Density-matrix bounds for thionylimide (HNSO) as the orbital space grows

The model geometry is planar Cs, with these bond lengths in Å: N–S 1.52; S–O 1.47; N–H 1.03. Angles: O–S–N 120°, H–N–S 115°. Dihedral: H–N–S–O 0°. H(M) is the Coulomb Hamiltonian of 10 electrons in the 5 highest filled orbitals of restricted Hartree–Fock/cc-pVDZ and the first M − 5 of their MP2 natural virtual orbitals, with 11 inner orbitals (10 a′, 1 a″) kept full. This finite model is defined by its integrals in double precision, and its lower bounds say nothing about the continuum.

Orbitals (Cs labels; main atomic weights; outer means beyond the valence shells):
1 (a′): in-plane π(S–O); O 2p 39%, S 3p 34%
2 (a″): π(N–S, S–O); S 3p 46%, O 2p 40%
3 (a′): mixed; N 2p 50%, O 2p 20%
4 (a′): mixed; O 2p 57%, N 2p 16%
5 (a″): mixed π; N 2p 50%, O 2p 42%
6 (a″): π*(N–S, S–O); S 3p 48%, N 2p 33%
7 (a′): σ*(N–S, S–O); S 3p 27%, N 2p 16%, S 3s 13%, non-valence 28%
8 (a′): σ*(S–O); S 3p 45%, O 2p 14%, non-valence 28%
9 (a″), 10 (a′), 11 (a′): outer

E(M) is its lowest singlet eigenvalue, in millihartree (mEh) from the Hartree–Fock determinant Φ, at −527.3379 hartree. How tight are the lower bounds at M = 6, 7, 8, 9, 10 and 11, and does a bound for one space hold in the next?

Energy bounds are rounded outwards (lower ones down, upper ones up), and the tabulated MP2, CCSD and CCSD(T) energies towards E. The gaps and percentages that follow come from the printed numbers, and are rounded up where marked ≤.

⟨H⟩ is linear in the one- and two-electron density matrices (the moments), so its minimum under conditions that every state obeys is a lower bound, here certified in interval arithmetic. The minimizing moments are called the optimum. With annihilators a, occupations n = a†a and their total N, ⟨B†B⟩ ≥ 0 for any linear combination B of monomials aa (D), a†a† (Q) or a†a (G). For aaa (T1) or a†aa (T2), the three-electron terms cancel in ⟨B†B + BB†⟩ ≥ 0. The moments are spin-invariant, and obey the sum rules ⟨X(N − 10)⟩ = ⟨XS_z⟩ = 0 for X = 1 or a†a.

The MP2 occupations of orbitals 6 to 11 are 0.072, 0.032, 0.020, 0.011, 0.0080, 0.0076. Full CI gives the trial states Ψ, which are numerically exact.
M | determinants | totally symmetric singlet functions | distinct moments | E ≤
6 | C(6,5)² = 36 | 12 | 201 | −33.0248
7 | C(7,5)² = 441 | 104 | 353 | −67.5518
8 | C(8,5)² = 3,136 | 606 | 583 | −93.165
9 | C(9,5)² = 15,876 | 2,676 | 906 | −118.213
10 | C(10,5)² = 63,504 | 9,772 | 1,358 | −129.945
11 | C(11,5)² = 213,444 | 30,632 | 1,969 | −146.02

Lower bounds, each with its gap over the correlation energy −E(M) and its seconds (– was not run):
M | DQ | DQG | DQG+T1 | DQG+T1+T2
6 | −33.0249 (≤ 0.00031%, 0.04) | −33.0249 (≤ 0.00031%, 0.07) | −33.0249 (≤ 0.00031%, 0.1) | −33.0249 (≤ 0.00031%, 0.5)
7 | −203.4 (201%, 0.07) | −70.32 (4.1%, 0.2) | −70.00 (3.6%, 0.3) | −67.6329 (0.12%, 2.1)
8 | −516 (454%, 0.2) | −100.84 (8.2%, 0.4) | −98.17 (5.4%, 0.8) | −93.452 (0.31%, 5.5)
9 | −881 (645%, 0.3) | −132.00 (12%, 0.8) | −125.08 (5.8%, 2.1) | −118.684 (0.40%, 19)
10 | −1302 (902%, 0.8) | −149.62 (15%, 1.4) | −139.34 (7.2%, 2.9) | −130.563 (0.48%, 35)
11 | −1714 (1074%, 1.9) | −166.1 (14%, 2.7) | −156.75 (7.3%, 6.9) | –
At M = 6 there are only two holes, for which Q is exact.

At M = 7 (moments are uncertified), the DQG optimum violates T2, for example on orbitals 2 [π(N–S, S–O)], 5 [mixed π], 6 [π*(N–S, S–O)] and 7 [σ*(N–S, S–O)]. Take B₁ = a†₇↓a₇↑a₆↑, B₂ = a†₅↓a₆↑a₅↑ and B₃ = a†₂↓a₆↑a₂↑ (braces are anticommutators).
rounded mean of | Ψ | DQG
{B₁†, B₁} = n₆↑n₇↑(1−n₇↓) + (1−n₆↑)(1−n₇↑)n₇↓ = n₇↓ + n₆↑n₇↑ − n₆↑n₇↓ − n₇↑n₇↓ | 0.00938 | 0.00731
{B₂†, B₂} = n₅↑(1−n₅↓)n₆↑ + (1−n₅↑)n₅↓(1−n₆↑) | 0.00069 | 0.00068
{B₃†, B₃} = n₂↑(1−n₂↓)n₆↑ + (1−n₂↑)n₂↓(1−n₆↑) | 0.00068 | 0.00059
{B₁†, B₂} = −[n₆↑ + (1−n₆↑)]a†₅↓a†₇↑a₇↓a₅↑ = −a†₅↓a†₇↑a₇↓a₅↑ | −0.00072 | −0.00149
{B₁†, B₃} = −[n₆↑ + (1−n₆↑)]a†₂↓a†₇↑a₇↓a₂↑ = −a†₂↓a†₇↑a₇↓a₂↑ | −0.00028 | −0.00059
{B₂†, B₃} = [n₆↑ + (1−n₆↑)]a†₂↓a†₅↑a₅↓a₂↑ = a†₂↓a†₅↑a₅↓a₂↑ | −0.00058 | −0.00075
For B = B₁ + 3B₂ + 3B₃, the last column gives ⟨B†B + BB†⟩ = 0.00731 + 9×0.00068 + 9×0.00059 − 6×0.00149 − 6×0.00059 − 18×0.00075 = −0.00724, against 0.00527 in Ψ. Alone, this 3×3 block gives E ≥ −70.30, closing 0.7% of the gap.

At M = 8, the DQG optimum violates T1, for example on orbitals 1 [in-plane π(S–O)], 4 [mixed], 7 [σ*(N–S, S–O)] and 8 [σ*(S–O)]. Take B₁ = a₈↑a₄↑a₁↑ and B₂ = a₇↑a₄↑a₁↑.
rounded mean of | Ψ | DQG
{B₁†, B₁} = n₁↑n₄↑n₈↑ + (1−n₁↑)(1−n₄↑)(1−n₈↑) = 1 − n₁↑ − n₄↑ − n₈↑ + n₁↑n₄↑ + n₁↑n₈↑ + n₄↑n₈↑ | 0.0046 | 0.0043
{B₂†, B₂} = n₁↑n₄↑n₇↑ + (1−n₁↑)(1−n₄↑)(1−n₇↑) | 0.0051 | 0.0037
{B₁†, B₂} = [n₁↑n₄↑ − (1−n₁↑)(1−n₄↑)]a†₈↑a₇↑ = −(1 − n₁↑ − n₄↑)a†₈↑a₇↑ | −0.0046 | −0.0048
In the last column the cross term's size exceeds the Cauchy–Schwarz limit √(0.0043×0.0037) = 0.0040. For B = B₁ + B₂, ⟨B†B + BB†⟩ = 0.0043 + 0.0037 − 2×0.0048 = −0.0016, against 0.0005 in Ψ. Alone, this 2×2 block gives E ≥ −100.77, closing 0.9% of the gap.

At M = 8, the DQG optimum violates T2, for example on orbitals 3, 4 [mixed], 7 [σ*(N–S, S–O)] and 8 [σ*(S–O)]. Take B₁ = a†₇↑a₈↑a₄↑ and B₂ = a†₇↑a₈↑a₃↑.
rounded mean of | Ψ | DQG
{B₁†, B₁} = n₄↑(1−n₇↑)n₈↑ + (1−n₄↑)n₇↑(1−n₈↑) = n₇↑ − n₄↑n₇↑ + n₄↑n₈↑ − n₇↑n₈↑ | 0.0117 | 0.0096
{B₂†, B₂} = n₃↑(1−n₇↑)n₈↑ + (1−n₃↑)n₇↑(1−n₈↑) | 0.0095 | 0.0068
{B₁†, B₂} = [(1−n₇↑)n₈↑ − n₇↑(1−n₈↑)]a†₄↑a₃↑ = −(n₇↑ − n₈↑)a†₄↑a₃↑ | 0.0081 | 0.0094
In the last column the cross term's size exceeds the Cauchy–Schwarz limit √(0.0096×0.0068) = 0.0081. For B = B₁ − B₂, ⟨B†B + BB†⟩ = 0.0096 + 0.0068 − 2×0.0094 = −0.0024, against 0.0050 in Ψ. Alone, this 2×2 block gives E ≥ −100.77, closing 0.9% of the gap.

At M = 9, the DQG optimum violates T1, for example on orbitals 2 [π(N–S, S–O)], 6 [π*(N–S, S–O)] and 9 [outer]. For B = a₉↑a₆↑a₂↑, {B†, B} = n₂↑n₆↑n₉↑ + (1−n₂↑)(1−n₆↑)(1−n₉↑) = 1 − n₂↑ − n₆↑ − n₉↑ + n₂↑n₆↑ + n₂↑n₉↑ + n₆↑n₉↑ has the rounded mean 0.000 in Ψ, but −0.003 in that optimum. Alone, this inequality gives E ≥ −131.53, closing 3.4% of the gap.

The best bounds enclose the fall in E at each step. The last two columns name the first trial state that lies below the smaller space's lower bound.
step | at least | at most | undercuts DQG | undercuts DQ
6 → 7 | −33.0249 − (−67.5518) = 34.5269 | −33.0248 − (−67.6329) = 34.6081 | M = 7 | M = 7
7 → 8 | −67.6329 − (−93.165) = 25.5321 | −67.5518 − (−93.452) = 25.9002 | M = 8 | none here
8 → 9 | −93.452 − (−118.213) = 24.761 | −93.165 − (−118.684) = 25.519 | M = 9 | none here
9 → 10 | −118.684 − (−129.945) = 11.261 | −118.213 − (−130.563) = 12.35 | M = 11 | none here
10 → 11 | −130.563 − (−146.02) = 15.457 | −129.945 − (−156.75) = 26.805 | none here | none here
So a bound does not carry over: the best one for M = 6, 7, 8, 9 or 10 is provably false in the next space.

Floating-point approximations, and the side of E(M) on which the bounds put them:
M | MP2 | CCSD | CCSD(T)
6 | −21.6 above | −33.0248 undecided | −33.0248 undecided
7 | −55.3 above | −63.5 above | −66.88 above
8 | −82.9 above | −88.0 above | −92.76 above
9 | −102.0 above | −113.8 above | −117.61 above
10 | −113.3 above | −125.3 above | −129.13 above
11 | −130.0 above | −141.3 above | −144.95 above
With all 35 virtual orbitals, MP2 gives −227.5.